Weighted cluster bounds for the Emery model on the CuO chain

Spin-½ holes move on an infinite one-dimensional lattice with sites A and B in each cell. A is copper, and the rest oxygen. Each cell's bonds, with the far end's cell offset in brackets, are A–B, B–A(1). Each site has two bonds.

  H = −Σ_bonds t T_ij + Σ_sites [U d_i + ε n_i],

with T_ij = Σ_σ (c†_iσ c_jσ + h.c.), n_i = n_i↑ + n_i↓ and d_i = n_i↑ n_i↓. Here t = 1; U = 8, ε = 0 on A; U = 0, ε = 2 on B. There are n = 2/3 holes per site, or 4/3 per cell, and e is the ground-state energy per site. How well do clusters of 2 to 8 sites, and stars, bound e from below?

Bounds are rounded outwards (lower ones down, upper ones up), and levels are rounded down unless marked “about”. Unless stated otherwise, gaps and percentages come from the printed numbers.

Single bonds. Sharing each site's terms equally among its bonds writes H as a sum of two-site operators h.
  2 per cell (1 = A, 2 = B): h = −T_12 + 4 d_1 + n_2. Its covalent and two ionic singlets form [[1, −√2, −√2], [−√2, 4, 0], [−√2, 0, 2]]. With N = 0 to 4 holes the lowest levels are 0, 0.5 − 0.5√5 ≥ −0.6181, −0.3235, 3.5 − 0.5√13 ≥ 1.6972 and 6.
A bond holds N = 4/3 on average, and the cheapest mixture has N = 1 and 2, with weights 2/3 and 1/3, so e ≥ 2/3 × (−0.6181) + 1/3 × (−0.3235) = −0.5199.

Stars. Give each site its own terms, with μ = 1.2, and half of each of its bonds. Its neighbours then enter through a single orbital 2, with hopping ½√(Σt²).
  A: Σt² = 2 × 1², so h = −√0.5 T_12 + 8 d_1 − 1.2 n_1, with lowest levels 0, −0.6 − 0.1√86 ≥ −1.5274, −1.8690, 2.2 − 0.3√134 ≥ −1.2728 and 5.6 for N = 0 to 4.
  B: Σt² = 2 × 1², so h = −√0.5 T_12 + 0.8 n_1, with lowest levels 0, 0.4 − 0.1√66 ≥ −0.4125, 0.8 − 0.2√66 ≥ −0.8249, 1.2 − 0.1√66 ≥ 0.3875 and 1.6 for N = 0 to 4.
So e ≥ [−1.8690 − 0.8249 + 1.2 × 4/3]/2 ≥ −0.5470.

Upper bounds come from trial states. Uncorrelated sites, filled at random so as to minimize just the on-site terms, have energy 1/3. A Hartree–Fock state in a quadrupled cell (local spins up to 0.36, hardly any net spin, densities that differ by up to 0.06 on equivalent sites) gives e ≤ −0.1325. Matrix-product states of bond dimension 16, 40 and 100 give e ≤ −0.2531, −0.2562 and −0.2568. A gap is the distance from a lower bound to −0.2568, relative to the energy 1/3 + 0.2568 ≈ 0.5901 gained over the uncorrelated sites.

Anderson's clusters. Averaging a ground state over the lattice's symmetries keeps its energy and gives equivalent terms equal means. So if a cluster operator h has the same total coefficient, for each type of term, as one cell of H − μ Σ n_i, then 2e − (4/3)μ = ⟨h⟩, which is at least the lowest level λ of h over all sectors of particle number and Sᶻ. Each bound has its own best μ, and a cluster's means refer to a mixture of the lowest states of h with the right density. The table gives the lower bound on e when each total is shared equally, and when the shares are optimized. Sites are named by position, so B1 is site B of cell 1.
row | sites | bonds | largest sector | equal weights | optimized | gap | seconds
(a) | A0 B0 A1 | 2 | 9 | −0.4881 | −0.4881 | 39% | <0.1
(b) | A0 B0 A1 B1 | 3 | 36 | −0.3628 | −0.3330 | 13% | <0.1
(c) | A0 B0 A1 B1 A2 | 4 | 100 | −0.3458 | −0.3097 | 9.0% | 0.1
(d) | A0 B0 A1 B1 A2 B2 | 5 | 400 | −0.3493 | −0.3012 | 7.5% | 0.5
(e) | A0 B0 A1 B1 A2 B2 A3 | 6 | 1225 | −0.3218 | −0.2864 | 5.0% | 0.9
(f) | A0 B0 A1 B1 A2 B2 A3 B3 | 7 | 4900 | −0.3113 | −0.2784 | 3.7% | 31
With equal weights (d) loses to some smaller cluster. Optimized, (c) with 5 sites beats every equal-weight row.

Number the sites as listed, from 1. Row (b) has bonds 12 23 34. Its optimized weights, at μ = 1.05, round to
  h = −0.52 T_12 − 0.87 T_23 − 0.61 T_34 + 1.54 d_1 + 6.46 d_3 + 0.68 n_2 + 0.27 n_4 − 0.2 n_1 − 0.85 n_3.
With 0, 1, 2, … holes the lowest levels are about 0.00, −1.46, −2.064, −2.067, −1.87, −1.19, 0.06, 1.97, 7.80. The proved minimum gives e ≥ [−2.0671 + 1.05 × 4/3]/2 ≥ −0.3336. A separate certificate, not shown, has less rounded coefficients, and its own minimum over all particle numbers gives −0.3330.

Row (c) has bonds 12 23 34 45. Its optimized weights, at μ = 1.06, round to
  h = −0.58(T_12 + T_45)/2 − 1.42(T_23 + T_34)/2 + 1.91(d_1 + d_5)/2 + 6.09 d_3 + 0.94(n_2 + n_4)/2 − 0.25(n_1 + n_5)/2 − 0.81 n_3.
The levels are about 0.00, −1.38, −1.82, −2.032, −2.033, −1.71, −1.12, −0.23, 0.75, 2.28, 7.76. The proved minimum gives e ≥ [−2.0333 + 1.06 × 4/3]/2 ≥ −0.3100. A separate certificate with less rounded coefficients gives −0.3097.

Row (d) has bonds 12 23 34 45 56. Its optimized weights, at μ = 1.08, round to
  h = −0.08 T_12 − 0.44 T_23 − 0.66 T_34 − 0.56 T_45 − 0.26 T_56 + 0.24 d_1 + 4.46 d_3 + 3.3 d_5 + 0.24 n_2 + 0.58 n_4 + 0.1 n_6 − 0.05 n_1 − 0.6 n_3 − 0.43 n_5.
The levels are about 0.00, −1.11, −1.89, −1.99, −2.042, −2.013, −1.87, −1.63, −1.35, −0.70, 0.59, 3.63, 7.68. The proved minimum gives e ≥ [−2.0424 + 1.08 × 4/3]/2 = −0.3012.

Row (e) has bonds 12 23 34 45 56 67. In its certificate, at μ = 1.02, h is the sum over rows of the coefficient times the average of the operators.
operators | equal share | mean at equal shares (uncertified) | optimized coefficient, rounded
T_ij, total −2:
  T_12, T_67 | 1/3 | 1.01 | −0.24
  T_23, T_56 | 1/3 | 0.96 | −0.72
  T_34, T_45 | 1/3 | 0.94 | −1.04
d_i on A, total 8:
  d_1, d_7 | 1/2 | 0.01 | 0.72
  d_3, d_5 | 1/2 | 0.03 | 7.28
n_i on B, total 0.98:
  n_2, n_6 | 2/3 | 0.55 | 0.48
  n_4 | 1/3 | 0.57 | 0.5
n_i on A, total −1.02:
  n_1, n_7 | 1/2 | 0.79 | −0.06
  n_3, n_5 | 1/2 | 0.76 | −0.96
The levels are about 0.00, −0.96, −1.71, −1.83, −1.933, −1.933, −1.84, −1.62, −1.32, −0.92, −0.50, 0.18, 1.31, 4.53, 7.92. The proved minimum gives e ≥ [−1.9330 + 1.02 × 4/3]/2 = −0.2865. A separate certificate with less rounded coefficients gives −0.2864. Equal weights let ⟨T_12⟩ exceed ⟨T_34⟩ by 0.07, and the optimum brings both to about 0.94.

Reweighting (e) gains 0.0354, or 54% of its gap at equal weights. By the unrounded bounds of separate runs, reweighting only d_i gives 15% of that gain, only T_ij gives 2% and only n_i gives 1%. Reweighting all but d_i gives 9%, all but T_ij gives 26% and all but n_i gives 36%.

The gap 0.0296 of (e) splits among the terms of H by the difference of their uncertified means:
term | coefficient per site | mean in the bound | in the best trial state | part of the gap
T_ij | −1 | 0.94350 | 0.91009 | 0.0334
d_i on A | 4 | 0.02419 | 0.02363 | −0.0022
n_i on B | 1 | 0.56037 | 0.55872 | −0.0017
These approximate parts add up to 0.0295.

Result: −0.2784 ≤ e ≤ −0.2568, a gap of 3.7%. The lower bound comes from row (f), by a separate certificate that is not shown. The best mean-field energy found, −0.1325, is too high by 0.1243 to 0.1459.